The best shape of cluster for the spinless t–V model on a two-dimensional net with four-rings and four sites per cell at n = 1/2

Spinless fermions move on an infinite two-dimensional lattice with sites A, B, C and D in each cell. Each cell's bonds, with the far end's cell offset in brackets, are of three types:
  α: A–D, B–D, A–D(1,1), D–B(1,1)
  β: C–D, C–D(1,1)
  γ: A–B(1,0), B–A(0,1)
Coordination numbers are 4 for A and B, 2 for C, and 6 for D.

  H = Σ_bonds [−t T_ij + V q_i q_j],

with T_ij = c†_i c_j + h.c. and q_i = n_i − ½. Here t = 1 and V = 2. There are n = 1/2 fermions per site, or 2 per cell, and e is the ground-state energy per site.

Which of these clusters of five sites gives the highest lower bound on e? Sites are named by position, so B10 is site B of cell (1,0).
  (a) B00 D00 A01 C01 D01
  (b) A00 D00 B10 C11 D11
  (c) A00 B10 C11 D11 D22
  (d) A00 C00 D00 B10 A11
  (e) B00 A01 C01 D01 B11
  (f) A00 C00 D00 A01 B11
  (g) A00 C00 B10 C11 D11
  (h) A00 C00 D00 B10 D11
  (i) A00 C00 B10 A11 D11

Bounds are rounded outwards (lower ones down, upper ones up). Gaps come from the printed numbers.

Averaging a ground state over the lattice's symmetries keeps its energy and gives equivalent terms equal means. The equivalent sites are A ~ B. So if a cluster operator h has the same total coefficient, for each type of term, as one cell of H, then 4e = ⟨h⟩, which is at least the lowest level λ of h over all sectors of particle number. Particle–hole symmetry makes a chemical potential unnecessary. A cluster's means refer to the lowest state of h, or to a mixture if there are several. A cell has four α bonds, two β bonds and two γ bonds, so with the sites numbered as listed, equal weights are:
cluster | bonds | shape | weight of a bond (α, β, γ) | of a site (A, C, D)
(a) | α 12 35, β 45, γ 13 | path | 2, 2, 2 | 1, 1, 1/2
(b) | α 12 15, β 45, γ 13 | tree | 2, 2, 2 | 1, 1, 1/2
(c) | α 14, β 34 35, γ 12 | path | 4, 1, 2 | 1, 1, 1/2
(d) | α 13, β 23, γ 14 45 | path | 4, 2, 1 | 2/3, 1, 1
(e) | α 24, β 34, γ 12 25 | tree | 4, 2, 1 | 2/3, 1, 1
(f) | α 13 35, β 23, γ 45 | tree | 2, 2, 2 | 2/3, 1, 1
(g) | α 15, β 25 45, γ 13 | tree | 4, 1, 2 | 1, 1/2, 1
(h) | α 13 15, β 23 25, γ 14 | 4-ring, one dangling site | 2, 1, 2 | 1, 1, 1/2
(i) | α 15 45, β 25, γ 13 34 | 4-ring, one dangling site | 2, 2, 1 | 2/3, 1, 1

Upper bounds come from trial states. Uncorrelated sites, filled at random, have energy 0. A Hartree–Fock state in a doubled cell (densities that differ by up to 0.91 on equivalent sites) gives e ≤ −1.2582. Separate strips holding 7/8 of the bonds, in matrix-product states of bond dimension 20, give e ≤ −1.2246. A gap is the distance from a lower bound to −1.2582, relative to the energy 1.2582 gained over the uncorrelated sites.

N lists the particle numbers in one optimal mixture, with uncertified probabilities.
cluster | equal weights | optimized weights | gap | N | seconds
(a) | −1.9279 | −1.8808 | 49% | 2 (0.50), 3 (0.50) | <0.1
(b) | −1.8505 | −1.8103 | 44% | 2 (0.50), 3 (0.50) | <0.1
(c) | −2.0237 | −1.9314 | 54% | 2 (0.50), 3 (0.50) | <0.1
(d) | −2.0237 | −1.9314 | 54% | 2 (0.50), 3 (0.50) | <0.1
(e) | −1.8487 | −1.8487 | 47% | 2 (0.50), 3 (0.50) | <0.1
(f) | −1.8505 | −1.8103 | 44% | 2 (0.50), 3 (0.50) | <0.1
(g) | −1.8487 | −1.8487 | 47% | 2 (0.50), 3 (0.50) | <0.1
(h) | −1.5964 | −1.5964 | 27% | 2 (0.50), 3 (0.50) | <0.1
(i) | −1.5964 | −1.5964 | 27% | 2 (0.50), 3 (0.50) | <0.1

Clusters (h) and (i) tie for best either way. Here a cluster with more bonds always gives the better optimized bound.

The weights of (d) round to
  h = −4 T_13 − 2 T_23 − 1.54 T_14 − 0.46 T_45 + 8 q_1 q_3 + 4 q_2 q_3 + 3.08 q_1 q_4 + 0.92 q_4 q_5.
With 0, 1, 2, … fermions the lowest levels are about 4.00, −6.17, −7.725, −7.725, −6.17, 4.00. The proved minimum gives e ≥ −7.7253/4 ≥ −1.9314.

For (h) the weights round to
  h = −4(T_13 + T_15)/2 − 2(T_23 + T_25)/2 − 2 T_14 + 8(q_1 q_3 + q_1 q_5)/2 + 4(q_2 q_3 + q_2 q_5)/2 + 4 q_1 q_4.
The levels are about 4.00, −4.26, −6.386, −6.386, −4.26, 4.00. The proved minimum gives e ≥ −6.3856/4 = −1.5964.

The gap 0.3382 of (h) splits among the terms of H by the difference of their uncertified means:
term | coefficient per site | mean in the bound | in the best trial state | part of the gap
T_ij on α bonds | −1 | 0.3880 | 0.1875 | 0.2005
T_ij on β bonds | −0.5 | 0.4545 | 0.2746 | 0.0900
T_ij on γ bonds | −0.5 | 0.6457 | 0.2822 | 0.1818
q_i q_j on α bonds | 2 | −0.1403 | −0.1884 | −0.0962
q_i q_j on β bonds | 1 | −0.1811 | −0.2082 | −0.0271
q_i q_j on γ bonds | 1 | −0.1966 | −0.2074 | −0.0108

Two shapes can share H, each adding its own λ. Pairing (h) with (i) gives −1.5652, with (e) −1.5791 and with (d) −1.5949, and pairing it with (a), (b), (c), (f) or (g) gains nothing at this precision.

Result: −1.5652 ≤ e ≤ −1.2582, a gap of 24%. The lower bound comes from pairing (h) with (i), by a separate certificate that is not shown.

With V tripled, the optimized bounds become (a) −3.4137, (b) −3.3450, (c) −3.4720, (d) −3.4720, (e) −3.4097, (f) −3.3450, (g) −3.4097, (h) −3.2584 and (i) −3.2584, so the lead is unchanged.